Beyond T2 with three-electron density matrices: silole (C₄H₆Si) with Si–H at 2.9 Å, (8e, 8o)

The model geometry is C2v, with these bond lengths in Å: C1–C2, C3–C4 1.34; C1–C4 1.46; Si–C2, Si–C3 1.89; C1–H1, C4–H6 1.08; C2–H2, C3–H5 1.08; Si–H3, Si–H4 1.46. Angles: C3–Si–C2 89°, H3–Si–C2 113°, H2–C2–Si 128°, H1–C1–C2 124°. Dihedrals: C3–Si–C2–C1 0°, H3–Si–C2–C1 about 115°, H2–C2–Si–C3 180°, H1–C1–C2–Si 180°. From there Si–H3 and Si–H4 are set to 2.9 Å, the pieces moving rigidly. H is the Coulomb Hamiltonian of 8 electrons in the 8 natural orbitals of a ¹A₁ CASSCF/6-31G solution, with 18 inner orbitals (10 a₁, 1 b₁, 7 b₂) kept full. This finite model is defined by its integrals in double precision, and its lower bounds say nothing about the continuum.

Orbitals (C2v labels; main atomic weights):
1 (b₁): π(C–C); C1/C4 2p 58%, C2/C3 2p 37%
2 (a₂): π(C1–C2, C3–C4); C2/C3 2p 65%, C1/C4 2p 34%
3 (a₁): σ(Si–H); Si 3p 38%, H3/H4 1s 31%
4 (b₁): σ(Si–H); H3/H4 1s 72%, Si 3p 25%
5 (a₁): σ*(Si–H); H3/H4 1s 68%, Si 3p 16%
6 (b₁): σ*(Si–H); Si 3p 49%, H3/H4 1s 25%
7 (b₁): π*(C1–C2, C3–C4); C2/C3 2p 54%, C1/C4 2p 21%
8 (a₂): π*(C–C); C1/C4 2p 64%, C2/C3 2p 35%

The determinant Φ with occupations |22220000⟩ lies at −443.4133 hartree. E is H's lowest singlet eigenvalue, in millihartree (mEh) from there, and −E will be called the correlation energy. How much of the gap that the two-electron conditions leave do the four three-electron conditions close, and which of them matter?

Energy bounds are rounded outwards (lower ones down, upper ones up). The gaps and percentages that follow come from the printed numbers, except the last sentence's shares, which are rounded to add up to 100%.

⟨H⟩ is linear in the one- and two-electron density matrices (the moments), so its minimum under conditions that every state obeys is a lower bound, here certified in interval arithmetic. The minimizing moments are called the optimum. With annihilators a, occupations n = a†a and their total N, ⟨B†B⟩ ≥ 0 for any linear combination B of monomials aa (D), a†a† (Q) or a†a (G). For aaa (T1) or a†aa (T2), the three-electron terms cancel in ⟨B†B + BB†⟩ ≥ 0. The moments are spin-invariant, and obey the sum rules ⟨X(N − 8)⟩ = ⟨XS_z⟩ = 0 for X = 1 or a†a.

Full CI (492 ¹A₁ functions) gives a state Ψ with the leading weights |22220000⟩ 0.574, |22202000⟩ 0.139, |22111100⟩ 0.113, |22022000⟩ 0.021, |11220011⟩ 0.015, |22002200⟩ 0.013. With such a weight, Φ may lie well above the Hartree–Fock determinant, which would make relative gaps look smaller. Ψ proves E ≤ −207.9320 and is numerically exact, so a lower bound's gap to that is its own slack. With two-electron moments alone:
conditions | E ≥ | gap | gap over −E | seconds
DQG | −217.72 | 9.788 | 4.7% | 0.1
DQG+T1 | −210.99 | 3.058 | 1.5% | 0.3
DQG+T1+T2 | −208.315 | 0.383 | 0.18% | 1.9

T1 and T2 each ask only that a sum of two squares be positive. With three-electron moments as further unknowns, each square can be held positive alone: ⟨B†B⟩ ≥ 0 for B of type aaa (D3) and a†a†a† (Q3), which add up to T1, and a†aa (E3) and a†a†a (F3), which add up to T2. The sum rules, now also with X = a†a†aa, tie the 56 electron triples to the 28 pairs. The unknowns grow from 352 to 4,488, and the new conditions are matrices of these sizes, by spatial symmetry.
operators | a₁ | a₂ | b₁ | b₂
D3, Q3, spin 1/2 | 42 | 42 | 52 | 32
D3, Q3, spin 3/2 | 14 | 14 | 12 | 16
E3, F3, spin 1/2 | 128 | 128 | 160 | 96
E3, F3, spin 3/2 | 56 | 56 | 64 | 48

Each line below adds some of them to DQG+T1+T2. An eigenvalue is the least value of a condition's mean square over B with coefficients of norm 1, and the last column has those below −10⁻⁵ of the conditions left out, at the optimum found. That optimum is uncertified. Its three-electron moments do not enter ⟨H⟩ and need not be unique, so one violated inequality can sometimes be mended at no cost, even where the whole condition cannot.
added | E ≥ | gap over −E | share of the DQG+T1+T2 gap closed | seconds | eigenvalues
D3 and Q3 | −208.309 | 0.18% | 1.6% | 47 | E3 −0.012, F3 −0.013
E3 | −208.1269 | 0.094% | 49% | 50 | D3 −0.00008, Q3 −0.0022, F3 −0.0022
F3 | −208.1154 | 0.088% | 52% | 53 | D3 −0.00099, Q3 −0.00006, E3 −0.0015
E3 and F3 | −207.9883 | 0.027% | 85% | 58 | D3 −0.00003, Q3 −0.00003
all four | −207.9858 | 0.026% | 86% | 62 | –

With D3 and Q3, the optimum violates F3, for example on orbitals 1 [π(C–C)], 2 [π(C1–C2, C3–C4)], 3, 4 [σ(Si–H)], 5, 6 [σ*(Si–H)], 7 [π*(C1–C2, C3–C4)] and 8 [π*(C–C)]. Take B₁ = a†₅↑a†₆↑a₄↑, B₂ = a†₄↓a†₆↑a₅↓, B₃ = a†₁↓a†₃↑a₇↓ and B₄ = a†₂↓a†₃↑a₈↓.
rounded mean of | Ψ | optimum
B₁†B₁ = n₄↑(1−n₅↑)(1−n₆↑) = n₄↑ − n₄↑n₅↑ − n₄↑n₆↑ + n₄↑n₅↑n₆↑ | 0.6248 | 0.6235
B₂†B₂ = (1−n₄↓)n₅↓(1−n₆↑) | 0.1583 | 0.1565
B₃†B₃ = (1−n₁↓)(1−n₃↑)n₇↓ | 0.0022 | 0.0027
B₄†B₄ = (1−n₂↓)(1−n₃↑)n₈↓ | 0.0027 | 0.0026
B₁†B₂ = (1−n₆↑)a†₄↑a†₄↓a₅↓a₅↑ | −0.3055 | −0.3039
B₁†B₃ = a†₄↑a₆↑a₅↑a†₁↓a†₃↑a₇↓ = a†₁↓a†₃↑a†₄↑a₇↓a₆↑a₅↑ | 0.0011 | 0.0076
B₁†B₄ = a†₄↑a₆↑a₅↑a†₂↓a†₃↑a₈↓ = a†₂↓a†₃↑a†₄↑a₈↓a₆↑a₅↑ | 0.0007 | −0.0039
B₂†B₃ = a†₅↓a₆↑a₄↓a†₁↓a†₃↑a₇↓ = a†₁↓a†₃↑a†₅↓a₇↓a₆↑a₄↓ | −0.0005 | 0.0009
B₂†B₄ = a†₅↓a₆↑a₄↓a†₂↓a†₃↑a₈↓ = a†₂↓a†₃↑a†₅↓a₈↓a₆↑a₄↓ | −0.0004 | −0.0015
B₃†B₄ = −(1−n₃↑)a†₂↓a†₇↓a₈↓a₁↓ | 0.0019 | 0.0013
For B = B₁ + 2B₂ − 3B₃ + 3B₄, the last column gives ⟨B†B⟩ = 0.6235 + 4×0.1565 + 9×0.0027 + 9×0.0026 − 4×0.3039 − 6×0.0076 − 6×0.0039 − 12×0.0009 − 12×0.0015 − 18×0.0013 = −0.0396, against 0.0447 in Ψ. T2 lets this pass, because the optimum's ⟨BB†⟩ is about 15, which makes up for it. Imposing this 4×4 block alone gains next to nothing.

With E3, the optimum violates Q3, for example on orbitals 1 [π(C–C)], 2 [π(C1–C2, C3–C4)], 3, 4 [σ(Si–H)], 5, 6 [σ*(Si–H)] and 7 [π*(C1–C2, C3–C4)]. Take B₁ = a†₅↑a†₅↓a†₇↑, B₂ = a†₅↑a†₅↓a†₆↑, B₃ = a†₃↑a†₄↓a†₅↑ and B₄ = a†₁↑a†₂↑a†₂↓.
rounded mean of | Ψ | optimum
B₁†B₁ = (1−n₅↑)(1−n₅↓)(1−n₇↑) = 1 − n₅↑ − n₅↓ − n₇↑ + n₅↑n₅↓ + n₅↑n₇↑ + n₅↓n₇↑ − n₅↑n₅↓n₇↑ | 0.62802 | 0.62766
B₂†B₂ = (1−n₅↑)(1−n₅↓)(1−n₆↑) | 0.62245 | 0.62206
B₃†B₃ = (1−n₃↑)(1−n₄↓)(1−n₅↑) | 0.02504 | 0.02507
B₄†B₄ = (1−n₁↑)(1−n₂↑)(1−n₂↓) | 0.00189 | 0.00191
B₁†B₂ = −(1−n₅↑)(1−n₅↓)a†₆↑a₇↑ | 0.01503 | 0.01509
B₁†B₃ = (1−n₅↑)a†₃↑a†₄↓a₇↑a₅↓ | −0.03410 | −0.03353
B₁†B₄ = a₇↑a₅↓a₅↑a†₁↑a†₂↑a†₂↓ = −a†₁↑a†₂↑a†₂↓a₇↑a₅↓a₅↑ | −0.00005 | −0.00021
B₂†B₃ = (1−n₅↑)a†₃↑a†₄↓a₆↑a₅↓ | −0.12041 | −0.12063
B₂†B₄ = a₆↑a₅↓a₅↑a†₁↑a†₂↑a†₂↓ = −a†₁↑a†₂↑a†₂↓a₆↑a₅↓a₅↑ | 0.00006 | −0.00152
B₃†B₄ = a₅↑a₄↓a₃↑a†₁↑a†₂↑a†₂↓ = −a†₁↑a†₂↑a†₂↓a₅↑a₄↓a₃↑ | −0.00001 | 0.00144
For B = B₁ + 3B₂ + 16B₃ − 8B₄, the last column gives ⟨B†B⟩ = 0.62766 + 9×0.62206 + 256×0.02507 + 64×0.00191 + 6×0.01509 − 32×0.03353 + 16×0.00021 − 96×0.12063 + 48×0.00152 − 256×0.00144 = −0.08886, against 0.20137 in Ψ. T1 lets this pass, because the optimum's ⟨BB†⟩ is about 63, which makes up for it. Imposing this 4×4 block alone gains next to nothing.

The optima can be compared with Ψ. In this selection, n with no arrow counts both spins, and S is an orbital's spin.
rounded mean of | Ψ | all four | DQG+T1+T2 | DQG
n₁ | 1.927 | 1.927 | 1.927 | 1.924
n₂ | 1.875 | 1.875 | 1.874 | 1.852
n₃ | 1.752 | 1.751 | 1.749 | 1.728
n₄ | 1.475 | 1.476 | 1.476 | 1.487
n₅ | 0.545 | 0.545 | 0.545 | 0.524
n₆ | 0.256 | 0.257 | 0.259 | 0.303
n₇ | 0.100 | 0.100 | 0.101 | 0.105
n₈ | 0.070 | 0.070 | 0.070 | 0.076
a†₅↑a†₅↓a₄↓a₄↑ | −0.322 | −0.322 | −0.320 | −0.306
a†₅↑a†₅↓a₃↓a₃↑ | −0.136 | −0.136 | −0.138 | −0.181
a†₇↑a†₇↓a₂↓a₂↑ | −0.120 | −0.121 | −0.122 | −0.143
S₃·S₄ | −0.095 | −0.095 | −0.095 | −0.088
S₅·S₆ | −0.086 | −0.086 | −0.087 | −0.095

So −207.9858 ≤ E ≤ −207.9320. The three-electron conditions divide the gap by about 0.383/0.0538 = 7.1, for 33 times the run time. What is left is the sum of the certificate's squares in Ψ. In the one found, before rounding, F3 holds 49%, E3 holds 45%, Q3 holds 4% and the others 2%.